A ring of 26 squares around 1/4 of a flux quantum

A B C · · ·
D E F G H I
J ○ ○ K L M
N O ○ ○ P ·
Q R ○ S T ·
U V W X Y Z

A flux f = 1/4 threads the hole ○, and the lettered unit squares are field-free, with Neumann walls. Bound the lowest eigenvalue λ₁ of the continuum magnetic Laplacian.

Bounds, including those on the difference between two levels, are rounded outwards (lower ones down, upper ones up). Gaps and that difference come from the printed bounds.

For an upper bound, let ψ have constant modulus, and let its phase change only across the strips from the hole to the outside: J, P and W of length 1; BE, CF, GK, NO, QR, ST and SX of length 2; KLM and ORV of length 3. They cross at right angles in K, O, R and S, and add like resistors, to Σ1/length = 43/6, so λ₁ ≤ (π/2)²/(26×43/6) ≤ 0.0133.

From below, split ψ into its means on the squares and a remainder, which costs at least π². That gives 1/λ₁ ≤ 1/a + 1/π², where a is the lowest level of the squares' graph Laplacian, with the phase π/2 on VW. Less 0.00809, that matrix has these Gaussian pivots:

square | neighbours | diagonal | pivot
A | B D | 1.99191 | 1.992
B | A C E | 2.99191 | 2.490
C | B F | 1.99191 | 1.590
D | A E J | 2.99191 | 2.363
E | B D F | 2.99191 | 1.825
F | C E G | 2.99191 | 1.402
G | F H K | 2.99191 | 2.279
H | G I L | 2.99191 | 2.553
I | H M | 1.99191 | 1.600
J | D N | 1.99191 | 1.227
K | G L | 1.99191 | 1.437
L | H K M P | 3.99191 | 2.460
M | I L | 1.99191 | 0.625
N | J O Q | 2.99191 | 2.125
O | N R | 1.99191 | 1.521
P | L T | 1.99191 | 1.089
Q | N R U | 2.99191 | 2.364
R | O Q V | 2.99191 | 1.600
S | T X | 1.99191 | 1.992
T | P S Y | 2.99191 | 1.559
U | Q V | 1.99191 | 1.371
V | R U W | 2.99191 | 1.032
W | V X | 1.99191 | 1.023
X | S W Y | 2.99191 | 1.346
Y | T X Z | 2.99191 | 1.008
Z | Y | 0.99191 | 4.6×10⁻⁶

All 26 are positive, so a > 0.00809 and λ₁ ≥ 0.00808. On Crouzeix–Raviart triangles of diameter h:

h | edges | Liu's bound | linear Ritz | gap/Ritz | time
1 | 175 | 0.0088 | 0.0110 | 20% | 20 ms
1/2 | 662 | 0.00934 | 0.01019 | 8.3% | 40 ms
1/4 | 2572 | 0.00956 | 0.00991 | 3.5% | 60 ms
1/8 | 10136 | 0.00966 | 0.00980 | 1.4% | 0.3 s

Given Liu's bound on a higher level, Lehmann–Goerisch with quartic elements encloses two.

f | graph bound | given | λ₁ | λ₂ | strips' bound
1/10 | 0.00129 | λ₃ ≥ 0.172 | 0.001564 to 0.001565 | 0.1190 to 0.1192 | 3π²/13975 ≤ 0.00212
1/5 | 0.00517 | λ₃ ≥ 0.198 | 0.006241 to 0.006242 | 0.09604 to 0.09606 | 12π²/13975 ≤ 0.00848
1/4 | 0.00808 | λ₃ ≥ 0.212 | 0.009730 to 0.009731 | 0.08509 to 0.08510 | 3π²/2236 ≤ 0.0133
3/10 | 0.0115 | λ₃ ≥ 0.225 | 0.01396 to 0.01398 | 0.07468 to 0.07469 | 27π²/13975 ≤ 0.0191
2/5 | 0.0203 | λ₃ ≥ 0.251 | 0.02457 to 0.02458 | 0.05577 to 0.05578 | 48π²/13975 ≤ 0.0339
9/20 | 0.0255 | λ₃ ≥ 0.261 | 0.03067 to 0.03068 | 0.04757 to 0.04758 | 243π²/55900 ≤ 0.0430
1/2 | 0.0294 | λ₃ ≥ 0.266 | 0.03505 to 0.03506 | 0.04250 to 0.04251 | 3π²/559 ≤ 0.0530

At f = 1/2 they avoid crossing by 0.00744 to 0.00746, and the lower quartic state has these probabilities, in percent and uncertified:

 4.9  5.4  6.0    ·    ·    ·
 3.9  5.1  6.2  7.0  7.4  7.6
 2.0    ○    ○  7.0  7.0  7.4
 0.6  0.3    ○    ○  5.5    ·
 0.1  0.1    ○  3.0  3.9    ·
<0.1 <0.1  0.7  2.2  3.2  3.5